Barta bounds for the 5fσ level of CH⁶⁺ at R = 1.2

An electron in ℝ³ has H = −½Δ − 6/r_A − 1/r_B in atomic units, with A and B fixed 1.2 apart. With ξ = (r_A+r_B)/1.2 and η = (r_B−r_A)/1.2, 5fσ is f(ξ)g(η), where f has one node and g has 3 nodes. We enclose its energy E without any integral.

Bounds are rounded outwards (lower ones down, upper ones up). Gaps come from the printed bounds.

For E = −(25/18)p², 2r_Ar_B(H−E) acts on fg as the sum of
X = −(ξ²−1)∂² − 2ξ∂ + p²(ξ²−1) − 8.4ξ and Y = −(1−η²)∂² + 2η∂ + p²(1−η²) − 6η.
X's second eigenvalue α and Y's fourth β grow with p and cancel at 5fσ, so α + β ≥ 0 at some p proves E ≥ −(25/18)p². Barta's inequality, applied between the nodes, keeps them within the ranges of Xf/f and Yg/g for trial functions with the right numbers of nodes. These ratios have poles unless Xf and Yg vanish at the nodes.

From below, take p = 0.87, t = (ξ−1)/(ξ+1) in [0,1), and f = (ξ+1)^(3.83) e^(−0.87ξ)h(t). Then Xf/f has the term (1.74×4.83 − 8.4)ξ ≥ 0.0042, and the rest is −10.494 − 14.669t − [t(1−t)²h″ + (1 + 2.18t − 6.66t²)h′]/h. Put h = (t−0.63)exp(∫v dt) with v ≈ 1.565, which makes Xf vanish at 0.63. That makes the rest
−10.472 − 9.582t + 12.191t² − 2.449t³,
whose turning and end values are −10.472 at t = 0, −12.538 at 0.46 and −10.311 at 1. Adding the ξ term's 0.0042, α ≥ −12.54.
Put g = (η+0.64)(η−0.24)(η−0.85)exp(∫v dη) with v ≈ 0.753 + 0.026η − 0.032η², which makes Yg vanish at −0.64, 0.24 and 0.85. Then Yg/g = 0.757 − 6η − 0.757η² − (1−η²)(0.593 − 0.024η − 0.047η² − 0.002η³ + 0.001η⁴) + 2η(0.753 + 0.026η − 0.032η²) − (−12.588 − 4.657η − 0.129η² + 0.190η³), the last bracket coming from differentiating the factor (η+0.64)(η−0.24)(η−0.85). That is
12.752 + 0.187η + 0.064η² − 0.275η³ − 0.048η⁴ − 0.002η⁵ + 0.001η⁶,
whose turning and end values are 12.859 at η = −1, 12.703 at −0.42, 12.825 at 0.52 and 12.680 at 1. So β ≥ 12.67, α + β ≥ 0.13, and E ≥ −(25/18)(0.87)² ≥ −1.052. Here and below, coefficients are shown rounded, but each step and value uses the exact ones.

From above, take p = 0.7, and f = (ξ+1)^(5) e^(−0.7ξ)h(t). Then Xf/f has the term (1.4×6 − 8.4)ξ = 0, and the rest is −12 − 25t − [t(1−t)²h″ + (1 + 5.2t − 9t²)h′]/h. Put h = (t−0.77)exp(∫v dt) with v ≈ 4.077, which makes Xf vanish at 0.77. That makes the rest
−14.778 − 43.788t + 61.772t² − 16.618t³,
whose turning and end values are −14.778 at t = 0, −23.506 at 0.43 and −13.412 at 1. So α ≤ −13.41.
Put g = (η+0.63)(η−0.24)(η−0.85)exp(∫v dη) with v ≈ 0.750 − 0.029η + 0.032η², which makes Yg vanish at −0.63, 0.24 and 0.85. Then Yg/g = 0.49 − 6η − 0.49η² − (1−η²)(0.533 + 0.020η + 0.048η² − 0.002η³ + 0.001η⁴) + 2η(0.750 − 0.029η + 0.032η²) − (−12.790 − 4.356η + 0.144η² − 0.190η³)
= 12.747 − 0.165η − 0.207η² + 0.276η³ + 0.047η⁴ − 0.002η⁵ + 0.001η⁶,
whose turning and end values are 12.479 at η = −1, 12.771 at −0.27, 12.636 at 0.69 and 12.697 at 1. So β ≤ 12.78, α + β ≤ −0.63, and E ≤ −(25/18)(0.7)² ≤ −0.680.

At p = 0.87, α's floor −12.54 becomes −12.63 with the node 0.63 at 0.62 and −12.81 with the node 0.63 at 0.64. At p = 0.87, β's floor 12.67 becomes 11.30 with the node −0.64 at −0.69, 10.97 with the node −0.64 at −0.59, 10.82 with the node 0.24 at 0.19, 10.38 with the node 0.24 at 0.29, 6.02 with the node 0.85 at 0.8 and 6.34 with the node 0.85 at 0.9. Without (ξ+1)^(3.83), Xf/f would fall like −6.66ξ and give no bound.

Tuning p, the nodes and the polynomials in the two exponents, of the listed degrees in t and η, gives these bounds on E. It starts from a fit to the finite-difference results below. The slack is how far the floors lie under α and β at the true p.
degrees | lower | upper | gap/(−E) | slack under α, β | time
1, 3 | −1.04 | −0.80 | 24% | 0.4, 0.0004 | 0.2 s
1, 4 | −1.04 | −0.80 | 24% | 0.4, 2×10⁻⁵ | 0.2 s
2, 5 | −1.016 | −0.976 | 4.0% | 0.1, 1×10⁻⁶ | 0.2 s
2, 6 | −1.016 | −0.976 | 4.0% | 0.1, <10⁻⁶ | 0.2 s
3, 7 | −1.009 | −0.995 | 1.4% | 0.03, <10⁻⁶ | 0.2 s
4, 9 | −1.0075 | −1.0049 | 0.26% | 0.01, <10⁻⁶ | 0.2 s
5, 11 | −1.00668 | −1.00572 | 0.095% | 0.003, <10⁻⁶ | 0.7 s

Finite differences, uncertified, give E ≈ −1.00647 and α = −β ≈ −12.76, with f vanishing at t ≈ 0.641 and g vanishing at η ≈ −0.638, 0.240 and 0.850.